Free energy of the three-state Potts ferromagnet on a two-dimensional net with coordination 4 and 6

The infinite net has sites A, B and C in each cell (x,y). The bonds are A–B, A–B(−1,0), A–B(−1,−1), A–C, A–C(0,−1), A–C(−1,−1), B–C and their translates, where a bare letter means cell 0. Each site has one of the colours a, b, c, and δᵢⱼ is 1 for equal colours and 0 otherwise. The Boltzmann weight has a factor (3/2)^δᵢⱼ for each bond. Z sums these weights on a box of N sites with free boundaries. Bound p = lim (ln Z)/N, which is −βf per site.

Bounds are rounded outwards (lower ones down, upper ones up). Gaps and percentages come from the printed numbers.

The best product state found is uniform. By Gibbs–Bogoliubov, p is at least any state's entropy plus its mean log weight, here ln 3 + (7/9) ln(3/2), so p ≥ 1.4139.

Order the sites by y, then x, then letter, and write the weight as a product of one factor W per site, which depends on that site and on a few earlier ones, its shield. Summing over the last site turns its W into a number R(shield), and so on backwards, so each site multiplies Z by between min R and max R. Moving a positive factor from some sites in one W to their translates in another leaves p unchanged, and can make R more even. Each site is numbered 0, and its shield 1, 2, … is the first k of its list, but always includes those before the semicolon, with which it interacts.
A: B(−1,0), C(0,−1), C(−1,−1), B(−1,−1); C(−1,0), C(1,−1), B(0,−1), C(2,−1)
B: A; C(1,−1), B(0,−1), C(0,−1), C(−1,0), B(−1,0), C(2,−1), B(1,−1)
C: B, A; C(−1,0), B(−1,0), C(1,−1), C(−2,0), B(−2,0), B(0,−1)
Shield states are listed up to permuting the colours.

With nothing moved, only the sites that interact with site 0 matter.
A: W = (3/2)^(δ₀₁ + δ₀₂ + δ₀₃ + δ₀₄), so R(aaaa) = 81/16 + 2 = 113/16, R(aaab) = R(aaba) = R(abaa) = R(abbb) = 27/8 + 3/2 + 1 = 47/8, R(aabb) = R(abab) = R(abba) = 2×9/4 + 1 = 11/2, and otherwise R = 21/4.
B: W = (3/2)^δ₀₁, and R = 3/2 + 2 = 7/2 always.
C: W = (3/2)^(δ₀₁ + δ₀₂), so R(aa) = 9/4 + 2 = 17/4, R(ab) = 2×3/2 + 1 = 4.
Hence 21/4 × 7/2 × 4 ≤ e^(3p) ≤ 113/16 × 7/2 × 17/4, and 1.432 ≤ p ≤ 1.552.

At k = 1, move factors from 1,2 of C to 0,1 of B.
A: W = (3/2)^(δ₀₁ + δ₀₂ + δ₀₃ + δ₀₄), so R(aaaa) = 81/16 + 2 = 113/16, R(aaab) = R(aaba) = R(abaa) = R(abbb) = 27/8 + 3/2 + 1 = 47/8, R(aabb) = R(abab) = R(abba) = 2×9/4 + 1 = 11/2, and otherwise R = 21/4.
B: W = (3/2)^δ₀₁ · (14/13)^δ₀₁, and R = 21/13 + 2 = 47/13 always.
C: W = (3/2)^(δ₀₁ + δ₀₂) · (13/14)^δ₁₂, so R(aa) = 117/56 + 2×13/14 = 221/56, R(ab) = 2×3/2 + 1 = 4.
Hence 21/4 × 47/13 × 221/56 ≤ e^(3p) ≤ 113/16 × 47/13 × 4, and 1.438 ≤ p ≤ 1.543.

At k = 3, move factors from 1,2 of A to 0,2 of B; 1,4 of A to 0,3 of B; 2,3 of A to 0,3 of C; 3,4 of A to 0,1 of C and 1,2 of C to 0,1 of B.
A: W = (3/2)^(δ₀₁ + δ₀₂ + δ₀₃ + δ₀₄) · (19/20)^(δ₁₂ + δ₂₃) · (12/13)^(δ₁₄ + δ₃₄), so R(aaaa) = 5.431, R(aaab) = 5.302, R(aaba) = R(abbb) = 5.152, R(aabb) = R(abba) = 2×1.973 + 0.877 = 4.823, R(aabc) = R(abbc) = 4.988, R(abaa) = 5.006, R(abab) = 2×2.250 + 1 = 5.500, R(abac) = R(abcb) = 5.250, R(abca) = R(abcc) = 4.846.
B: W = (3/2)^δ₀₁ · (20/19)^δ₀₂ · (13/12)^δ₀₃ · (14/13)^δ₀₁, so R(aaa) = 1.842 + 2 = 3.842, R(aab) = 1.7004 + 1.0833 + 1 ≈ 3.784, R(aba) = 1.750 + 1.053 + 1 = 3.803, R(abb) = 1.6154 + 1.1404 + 1 ≈ 3.756, R(abc) = 1.615 + 1.053 + 1.083 = 3.751.
C: W = (3/2)^(δ₀₁ + δ₀₂) · (20/19)^δ₀₃ · (13/12)^δ₀₁ · (13/14)^δ₁₂, so R(aaa) = 2.3825 + 2×0.9286 ≈ 4.240, R(aab) = 2.263 + 0.977 + 0.929 = 4.169, R(aba) = 1.711 + 1.500 + 1 = 4.211, R(abb) = 1.625 + 1.579 + 1 = 4.204, R(abc) = 1.625 + 1.500 + 1.053 = 4.178.
Hence, rounding outwards, 4.823 × 3.751 × 4.169 ≤ e^(3p) ≤ 5.500 × 3.843 × 4.240, and 1.441 ≤ p ≤ 1.499.

At k = 4, move factors from 1,2 of A to 0,2 of B; 1,3 of A to 0,4 of B; 1,4 of A to 0,3 of B; 2,3 of A to 0,3 of C; 2,4 of A to 0,4 of C; 3,4 of A to 0,1 of C and 1,2 of C to 0,1 of B.
A: W = (3/2)^(δ₀₁ + δ₀₂ + δ₀₃ + δ₀₄) · (16/17)^(δ₁₂ + δ₁₃ + δ₁₄ + δ₂₃ + δ₂₄ + δ₃₄), so R(aaaa) = 3.519 + 2×0.695 = 4.909, R(aaab) = R(aaba) = R(abaa) = R(abbb) = 2.8138 + 1.2506 + 0.8337 ≈ 4.898, R(aabb) = R(abab) = R(abba) = 2×1.993 + 0.886 = 4.872, and otherwise R = 4.941.
B: W = (3/2)^δ₀₁ · (17/16)^(δ₀₂ + δ₀₃ + δ₀₄) · (15/14)^δ₀₁, so R(aaaa) = 1.928 + 2 = 3.928, R(aaab) = R(aaba) = R(abaa) = 1.814 + 1.063 + 1 = 3.877, R(aabb) = R(abab) = R(abba) = 1.707589 + 1.128906 + 1 ≈ 3.836, R(aabc) = R(abac) = R(abca) = 1.7076 + 2×1.0625 ≈ 3.833, R(abbb) = 1.6071 + 1.1995 + 1 ≈ 3.807, R(abbc) = R(abcb) = R(abcc) = 1.607 + 1.129 + 1.063 = 3.799.
C: W = (3/2)^(δ₀₁ + δ₀₂) · (17/16)^(δ₀₁ + δ₀₃ + δ₀₄) · (14/15)^δ₁₂, so R(aaaa) = 2.5189 + 2×0.9333 ≈ 4.386, R(aaab) = R(aaba) = 4.296, R(aabb) = 4.218, R(aabc) = 2.231 + 2×0.992 = 4.215, R(abaa) = 4.299, R(abab) = R(abba) = R(abbb) = 4.287, R(abac) = R(abca) = 4.256, R(abbc) = R(abcb) = 4.250, R(abcc) = 4.223.
Hence, rounding outwards, 4.871 × 3.798 × 4.214 ≤ e^(3p) ≤ 4.942 × 3.928 × 4.386, and 1.452 ≤ p ≤ 1.482.

Next, arbitrary moved factors are optimized for each side separately, the lower one by a local search. The upper bound is then the Markov entropy decomposition, which replaces the entropy per site by that of a site given its shield. Gaps are relative to Δ = p − 1.4140, the gain over uniformly random states, which is 0.0494 at the midpoint of the best bounds.
k | shield states | p ≥ | p ≤ | gap/Δ | time
1 | 17 | 1.441 | 1.508 | 136% | 0.05 s
2 | 18 | 1.441 | 1.496 | 111% | 0.05 s
3 | 24 | 1.445 | 1.496 | 103% | 0.05 s
4 | 42 | 1.457 | 1.471 | 28% | 0.06 s
5 | 123 | 1.4595 | 1.4684 | 18% | 0.08 s
6 | 366 | 1.4612 | 1.4662 | 10% | 0.1 s
7 | 1,095 | 1.4626 | 1.4643 | 3.4% | 0.3 s
8 | 3,282 | 1.46292 | 1.46378 | 1.7% | 2 s

Adding C(0,−1) for B and B(−1,0) for C at k = 4 divides the gap by 3.6, while adding B(0,−1) for B and C(−1,0) for C at k = 3 removes 7.3% of it. The Bethe approximation, 1.4583, lies 9.4% of Δ below the best lower bound. At k = 6, the upper bound is 1.552 with nothing moved, no better with one-site factors, 1.4682 with pairs, 1.4665 with triples and 1.4662 with four-site factors, as with all factors.

The local distribution that attains the k = 8 upper bound has, uncertified, ⟨δᵢⱼ⟩ = 0.449, against 0.333 in the product state. With the weight (3/2)^(δᵢⱼ) changed to w^(δᵢⱼ), the bounds on p are these.
w | product state ≥ | k = 6 ≥ | k = 6 ≤
8/7 | 1.202 | 1.20725 | 1.20737
5/4 | 1.272 | 1.28584 | 1.28643
4/3 | 1.322 | 1.3454 | 1.3469
3/2 | 1.413 | 1.4612 | 1.4662
5/3 | 1.495 | 1.573 | 1.585
2 | 1.724 | 1.788 | 1.827
3 | 2.581 | 2.5822 | 2.5919